Ising model on the body-centred tetragonal lattice: how to share the energy among clusters

The infinite body-centred tetragonal lattice consists of the integer points (x, y, z) with all three coordinates even or all odd, with metric R² = x² + y² + 3z². Each site has a spin σ = ±1, and H = Σ J σᵢσⱼ, counting each pair once, with couplings labelled by symmetry class.

class | R² | example | pairs per site
1 | 4 | (0,0,0) to (2,0,0) | 2
2 | 5 | (0,0,0) to (1,1,1) | 4
3 | 8 | (0,0,0) to (2,2,0) | 2

Bound the ground-state energy per site, E₀, for (J₁, J₂, J₃) = (5, −4, 4), (6, 4, 3) and (8, −1, 4).

With spatial averages C = ⟨σᵢσⱼ⟩, the energy per site is E = 2J₁C₁ + 4J₂C₂ + 2J₃C₃. If a cluster's energy ε averages to E over its symmetry images, then E₀ ≥ min ε. Equal shares divide each coefficient by the number of such terms in the cluster. Optimized shares, from a linear program, move weight between terms that are congruent under the lattice's symmetries. Consistent marginals also allow differences of congruent products that are not in H, which average to zero too. Every bound is checked exactly on all states. The clusters need not be nested, and a site's letter also stands for its value.

sites | cluster | terms in C₁, C₂, C₃ | states up to symmetry
6 | a (1,1,−1), b (0,0,0), c (2,0,0), d (0,2,0), e (2,2,0), f (1,1,1) | 4, 8, 2 | 18
9 | a (0,−2,0), b (−2,0,0), c (0,0,0), d (2,0,0), e (0,2,0), f (−1,−1,1), g (1,−1,1), k (−1,1,1), l (1,1,1) | 8, 12, 6 | 102
10 | a (0,−2,0), b (−2,0,0), c (0,0,0), d (2,0,0), e (0,2,0), f (−1,−1,1), g (1,−1,1), k (−1,1,1), l (1,1,1), m (0,0,2) | 8, 16, 6 | 204
13 | a (0,0,0), b (2,0,0), c (0,2,0), d (2,2,0), e (1,−1,1), f (−1,1,1), g (1,1,1), k (3,1,1), l (1,3,1), m (0,0,2), o (2,0,2), p (0,2,2), r (2,2,2) | 12, 24, 8 | 708

The 6-site cluster can be checked by hand. The table below lists its states up to symmetry and a flip of all spins, with their sums of the terms in C₁, C₂, C₃, and their energies.
For (5, −4, 4), equal shares for (C₁, C₂, C₃) are (5/2, −2, 4), which gives ε₁ ≥ −8.
For (6, 4, 3), equal shares are (3, 2, 3), which gives ε₂ ≥ −8.
For (8, −1, 4), equal shares are (4, −1/2, 4), which gives ε₃ ≥ −8.

abcdef | sums of its terms | 2ε₁ | ε₂ | 2ε₃
++++++ | 4, 8, 2 | 4 | 34 | 40
+++++− | 4, 0, 2 | 36 | 18 | 48
++++−+ | 0, 4, 0 | −16 | 8 | −4
++++−− | 0, 0, 0 | 0 | 0 | 0
+++−−+ | 0, 0, −2 | −16 | −6 | −16
+++−−− | 0, 0, −2 | −16 | −6 | −16
++−−++ | −4, 0, 2 | −4 | −6 | −16
++−−+− | −4, 0, 2 | −4 | −6 | −16
++−−−+ | 0, −4, 0 | 16 | −8 | 4
+−−−−+ | 4, −8, 2 | 68 | 2 | 56

For (5, −4, 4), take σ = −1 only where x − z ≡ 0 mod 4 (2-site cell). Its moments (C₁, C₂, C₃) are (0, 0, −1), so E₀ ≤ −8. The table gives a lowest state of each cluster under equal shares, and its lower bounds. Gaps, in brackets, are relative to the ordering energy (a uniformly random configuration’s energy minus this one’s), 8. Consistent marginals gain nothing over optimized shares on these clusters. An entry “same” repeats the bound to its left.

sites | lowest state | equal | optimized
6 | ++++−+ | −8 | same
9 | ++−+−++−− | −21/2 (31%) | −8
10 | +−+−++++−+ | −28/3 (17%) | −8
13 | ++−−++−+−++−− | −11 (38%) | −8

So E₀ = −8. On 9 sites equal shares pick ++−+−++−−, which, averaged over the cluster's symmetries, gives ⟨ac⟩ = −1/2 but ⟨fg⟩ = 0, although these are congruent.

For (6, 4, 3), take σ = −1 only where 3x − y ≡ 0, 2 mod 8 (4-site cell). Its moments are (0, −1/2, 0), so E₀ ≤ −8. Gaps, in brackets, are relative to the ordering energy, 8. Consistent marginals gain nothing over optimized shares on these clusters.

sites | lowest state | equal | optimized
6 | ++−−−+ | −8 | same
9 | ++−+−−−++ | −31/3 (29%) | −8
10 | ++−+−−−+++ | −9 (13%) | −8
13 | ++−−−+−++++−− | −31/3 (29%) | −8

So E₀ = −8. On 9 sites equal shares pick ++−+−−−++, which gives ⟨cf⟩ = 0 but ⟨af⟩ = −1/2.

For (8, −1, 4), take the structure found for (5, −4, 4). Its moments are (0, 0, −1), so E₀ ≤ −8. Gaps, in brackets, are relative to the ordering energy, 8. Consistent marginals gain nothing over optimized shares on these clusters.

sites | lowest state | equal | optimized
6 | +++−−+ | −8 | same
9 | +−+−++−−+ | −32/3 (33%) | −8
10 | +−+−++−−++ | −32/3 (33%) | −8
13 | +−−++−+−++−−+ | −32/3 (33%) | −8

So E₀ = −8. On 9 sites equal shares pick +−+−++−−+, which gives ⟨ab⟩ = −1 but ⟨fl⟩ = 1.

The linear programs for the two largest clusters took 0.07 s on 10 sites and 0.2 s on 13 sites.